A four-state model of the dipole moment μ_y of HOSi, bounded by hand

HOSi lies in the yz plane, with z pointing from O to Si and H on the +y side. It has O–H = 0.97 Å, O–Si = 1.67 Å and ∠HOSi = 119°. Take the Coulomb Hamiltonian Ĥ of 9 electrons (14 more are frozen) in 8 orbitals: 7a′² 8a′² 2a″² 9a′² 10a′¹ of Hartree–Fock (ROHF) in cc-pVDZ, and the 3 virtual combinations closest to the STO-3G space. A is the dipole moment μ_y, Σqy over all charges q, about the centre of nuclear charge (in D).

Keep only the ROHF determinant Φ and the normalized parts 9a′² → 3a″² of ĤΦ, 9a′ → 10a′ of AΦ and 7a′² → 12a′² of ĤΦ. In that order, rounding defines a finite model. With rows separated by semicolons, the energy above Φ's, in 0.01 Eh, is
H = [0, 6, 0, 13; 6, 61, 0, 0; 0, 0, 21, 0; 13, 0, 0, 187],
and A = 1.494 + 0.1B, with
B = [0, 0, 29, 0; 0, −3, 0, 0; 29, 0, −3, 0; 0, 0, 0, −37].
Enclose ⟨B⟩ in the lowest eigenvector ψ of H, whose eigenvalue is E₀. Bounds are rounded outwards.

The bounds on s² and 2sΔ, and the second proof's energy U, are rounded up before they are used. Widths and the percentage come from the printed numbers.

Without its first row and column, H has Gershgorin discs that start at 61, 21 and 187. By interlacing, its second eigenvalue is at least β = 21. The discs of B give −37 ≤ B ≤ 29. A trial vector with mean energy U and variance σ² is within an angle of ψ whose sine s obeys s² ≤ σ²/(σ² + (β − U)²). If B has mean b and variance Δ² in it, splitting ψ along and across it gives b − 2sΔ − s²(b + 37) ≤ ⟨B⟩ ≤ b + 2sΔ + s²(29 − b).

Φ itself has U = b = 0, σ² = 6² + 13² = 205 and Δ² = 29² = 841. So s² ≤ 205/(205 + 21²) ≈ 0.318, 2sΔ ≤ 32.8, and ⟨B⟩ lies in [−45, 43].

First-order perturbation theory gives (1, −6/61, 0/21, −13/187), and 20 times that rounds to v = (20, −2, 0, −1). Then v·v = 405, Hv = (−25, −2, 0, 73) and Bv = (0, 6, 580, 37), so U = −569/405 ≈ −1.4049, σ² = 5958/405 − U² ≈ 12.737, b = −49/405 ≈ −0.121 and Δ² = 337805/405 − b² ≈ 834.1. So s² ≤ 12.737/(12.737 + 22.405²) ≈ 0.0248, 2sΔ ≤ 9.10, and ⟨B⟩ lies in [−11, 10].

Correcting each entry but the first by its residual over H_ii − U gives (20, −2 + 4.8/62.4, 0/22.4, −1 − 71.6/188.4), and 5 times that rounds to v = (100, −10, 0, −7). Then v·v = 10149, Hv = (−151, −10, 0, −9) and Bv = (0, 30, 2900, 259), so U = −14937/10149 ≈ −1.4717706, σ² = 22982/10149 − U² ≈ 0.098351, b = −2113/10149 ≈ −0.208 and Δ² = 8477981/10149 − b² ≈ 835.3. So s² ≤ 0.098351/(0.098351 + 22.472²) ≈ 0.000195, 2sΔ ≤ 0.808, and ⟨B⟩ lies in [−1.1, 0.7].

A second proof needs no gap. If H + λB − L is positive, its mean in ψ gives λ⟨B⟩ ≥ L − E₀ ≥ L − U, with U = −1.4717 from the last v. Each L is just under the lowest eigenvalue of H + λB, found numerically, at the best of 12 round λ of each sign. For λ = 0.005 and L = −1.4749 that matrix is [1.4749, 6, 0.145, 13; 6, 62.4599, 0, 0; 0.145, 0, 22.4599, 0; 13, 0, 0, 188.2899]. Eliminating from the last row up, exactly but shown rounded, leaves [0.57735, 6, 0.145; 6, 62.4599, 0; 0.145, 0, 22.4599], then [0.57641, 6; 6, 62.4599], and finally 0.57641 − 6²/62.4599 ≈ 4×10⁻⁵. All pivots are positive, so ⟨B⟩ ≥ (−1.4749 + 1.4717)/0.005 = −0.64.

For λ = −0.005 and L = −1.4729 that matrix is [1.4729, 6, −0.145, 13; 6, 62.4879, 0, 0; −0.145, 0, 22.4879, 0; 13, 0, 0, 188.6579]. Eliminating from the last row up, exactly but shown rounded, leaves [0.5771, 6, −0.145; 6, 62.4879, 0; −0.145, 0, 22.4879], then [0.57616, 6; 6, 62.4879], and finally 0.57616 − 6²/62.4879 ≈ 5×10⁻⁵. All pivots are positive, so ⟨B⟩ ≤ (−1.4729 + 1.4717)/(−0.005) = 0.24.

The second proof's interval is 2.0 times narrower than the first proof's best. Together they put ⟨B⟩ in [−0.64, 0.24], and this model's ⟨A⟩ in [1.43, 1.518] D. Diagonalization (uncertified) gives E₀ = −1.4729, a second eigenvalue of 21.0 against β = 21, and ⟨B⟩ = −0.201, of whose size the width is 438%. With all ²A′ states of these orbitals, ⟨A⟩ would be 1.44; the bounds cover neither the truncation nor the rounding.